Boundary terms in a cluster bound for the spinless t–V model on the stacked honeycomb lattice at n = 1/4

Spinless fermions move on an infinite three-dimensional lattice with sites A and B in each cell. Each cell's bonds, with the far end's cell offset in brackets, are of two types:
  α: A–B, B–A(1,0,0), B–A(0,1,0), with t = 1, V = 1
  β (between layers): A–A(0,0,1), B–B(0,0,1), with t = 0.25, V = 0.25
Each site has five bonds.

  H = Σ_bonds [−t T_ij + V n_i n_j],

with T_ij = c†_i c_j + h.c. and n_i = c†_i c_i. There are n = 1/4 fermions per site, or 1/2 per cell, and e is the ground-state energy per site.

Take the cluster A000 B000 A001 B001 A002 B002 A011 A101, with sites numbered 1 to 8 in that order. Sites are named by position, so B100 is site B of cell (1,0,0). Which equalities between the means of equivalent operators raise its lower bound on e most, starting from equal weights?

Bounds are rounded outwards (lower ones down, upper ones up). Gaps and percentages come from the printed numbers.

Averaging a ground state over the lattice's symmetries keeps its energy and gives equivalent terms equal means. All sites are equivalent. So if a cluster operator h has the same total coefficient, for each type of term, as one cell of H − μ Σ n_i, then 2e − 0.5μ = ⟨h⟩, which is at least the lowest level λ of h over all sectors of particle number. Each bound has its own best μ, and a cluster's means refer to a mixture of the lowest states of h with the right density. The cluster has the bonds α 12 34 47 48 56, β 13 24 35 46. Equal weights give
  h = −0.6(T_12 + T_34 + T_47 + T_48 + T_56) − 0.125(T_13 + T_24 + T_35 + T_46) + 0.6(n_1 n_2 + n_3 n_4 + n_4 n_7 + n_4 n_8 + n_5 n_6) + 0.125(n_1 n_3 + n_2 n_4 + n_3 n_5 + n_4 n_6) − μ[0.25(n_1 + n_2 + n_3 + n_4 + n_5 + n_6 + n_7 + n_8)],
and e ≥ −0.8217 at μ ≈ −2.13. The largest sector has 70 states. Some of the means that should agree are (uncertified)
  T_12 0.545, T_34 0.534, T_47 0.520;
  T_13 0.113, T_24 0.215;
  n_1 n_3 0.038, n_2 n_4 0.107;
  n_1 0.277, n_2 0.268, n_3 0.158, n_4 0.452, n_7 0.149.

Upper bounds come from trial states. Uncorrelated sites, filled at random, have energy 7/64. A Hartree–Fock state with about equal densities on all sites gives e ≤ −0.4979. Separate rods holding 8/15 of the bonds, in matrix-product states of bond dimension 50, give e ≤ −0.4629. A gap is the distance from a lower bound to −0.4979, relative to the energy 7/64 + 0.4979 ≈ 0.6073 gained over the uncorrelated sites.

If operators F and G are equivalent in the lattice, a multiple of F − G may be added to h, and the best one forces ⟨F⟩ = ⟨G⟩. Below, operators are averaged over the permutations generated by (7 8) and (1 5)(2 6). For the five types of operator whose means disagree most, among simple ones on up to three orbitals, imposing just the most violated relation gives
  n_4 − n_7, with mean 0.303: e ≥ −0.7704;
  n_7 T_26 − n_4 T_15, with mean 0.166: e ≥ −0.8153;
  n_4 T_12 − n_3 T_12, with mean 0.147: e ≥ −0.7956;
  n_3 T_16 − n_4 T_16, with mean 0.147: e ≥ −0.8153;
  n_3 T_15 − n_4 T_26, with mean 0.136: e ≥ −0.8157.
Each step below makes such trials and keeps the best, reoptimizing all coefficients. An arrow is a translation, and ~ another symmetry.
step | F | G | their sites | ⟨F⟩, ⟨G⟩ before | both after | lower bound | its rise as a share of the starting gap
1 | n_4 | n_7 | B001 ~ A011 | 0.452, 0.149 | 0.261 | −0.7704 | 16%
2 | n_1 | n_3 | A000 → A001 | 0.276, 0.118 | 0.223 | −0.7560 | 4.4%
3 | T_78 | T_37 | A011 A101 ~ A001 A011 | 0.522, 0.413 | 0.465 | −0.7544 | 0.5%
4 | n_2 | n_7 | B000 ~ A011 | 0.301, 0.233 | 0.254 | −0.7501 | 1.3%
5 | n_7 T_23 | n_3 T_27 | A011 B000 A001 ~ A001 B000 A011 | 0.025, −0.019 | −0.0001 | −0.7470 | 1.0%
6 | n_4 T_12 | n_3 T_12 | B001 A000 B000 ~ A001 A000 B000 | 0.123, 0.110 | 0.120 | −0.7465 | 0.2%
7 | T_12 | T_34 | A000 B000 → A001 B001 | 0.499, 0.488 | 0.496 | −0.7441 | 0.7%
8 | T_12 | T_47 | A000 B000 ~ B001 A011 | 0.496, 0.490 | 0.494 | −0.7438 | 0.1%
9 | n_2 T_37 | n_2 T_78 | B000 A001 A011 ~ B000 A011 A101 | 0.122, 0.113 | 0.120 | −0.7435 | 0.1%
10 | n_7 | n_1 | A011 → A000 | 0.253, 0.246 | 0.250 | −0.7428 | 0.2%
11 | T_15 | T_26 | A000 A002 ~ B000 B002 | −0.446, −0.461 | −0.449 | −0.7427 | 0.03%
12 | n_7 T_26 | n_4 T_15 | A011 B000 B002 ~ B001 A000 A002 | −0.111, −0.118 | −0.116 | −0.7425 | 0.1%

At step 4 the largest mismatch, 0.122 between T_15 and T_26, would have gained 0.0015, against 0.0043 for the one kept. Steps 3, 5, 6, 9, 11 and 12 bring in operators that h did not contain. Rounded to three decimals, the final certificate, at μ = −0.869, adds to h
  1.43(n_4 − n_7) + 0.139(n_1 − n_3) + 0.086(T_78 − T_37) − 0.412(n_2 − n_7) + 0.195(n_7 T_23 − n_3 T_27) + 0.207(n_4 T_12 − n_3 T_12) + 0.355(T_12 − T_34) + 0.721(T_12 − T_47) + 0.111(n_2 T_37 − n_2 T_78) + 0.488(n_7 − n_1) + 0.041(T_15 − T_26) + 0.104(n_7 T_26 − n_4 T_15).
With 0, 1, 2, … fermions the lowest levels are about 0.00, −1.050, −1.050, −1.051, −1.050, −0.96, −0.15, 0.80, 5.24. The proved minimum gives e ≥ [−1.0509 − 0.869 × 0.5]/2 = −0.7427. A separate certificate, not shown, has less rounded coefficients, and its own minimum over all particle numbers gives −0.7425.

Optimizing the weights of H's terms imposes 10 relations and gives −0.7453. Whole families add to that:
family | more relations | lower bound | share of that gap closed
+ n_k T_ij | 34 | −0.7418 | 1.4%
+ T_ij | 4 | −0.7420 | 1.3%
+ n_i n_j | 4 | −0.7442 | 0.4%
+ n_k n_i n_j | 12 | −0.7450 | 0.1%
+ the families on up to two orbitals together | 8 | −0.7420 | 1.3%
+ the families on up to three orbitals together | 54 | −0.7416 | 1.5%
The single families' largest mismatches at the optimized weights are n_2 T_36 0.048 against n_2 T_67 0.003; T_23 0.126 against T_14 0.033; n_1 n_5 0.100 against n_2 n_6 0.083; n_1 n_4 n_5 0.026 against n_2 n_3 n_6 0.018.
The last row took 2 s from a warm start, and the twelve chosen relations reach 99% of its gain over their starting point.

The gap 0.2437 of the best bound splits among the terms of H by the difference of their uncertified means:
term | coefficient per site | mean in the bound | in the best trial state | part of the gap
T_ij on α bonds | −1.5 | 0.4955 | 0.3570 | 0.208
n_i n_j on α bonds | 1.5 | 0.0008 | 0.0306 | 0.045
T_ij on β bonds | −0.25 | 0.0585 | 0.0938 | −0.009
n_i n_j on β bonds | 0.25 | 0.0608 | 0.0603 | −0.0001

Result: −0.7416 ≤ e ≤ −0.4979, a gap of 40%. The lower bound comes from adding the families on up to three orbitals together, by a separate certificate that is not shown.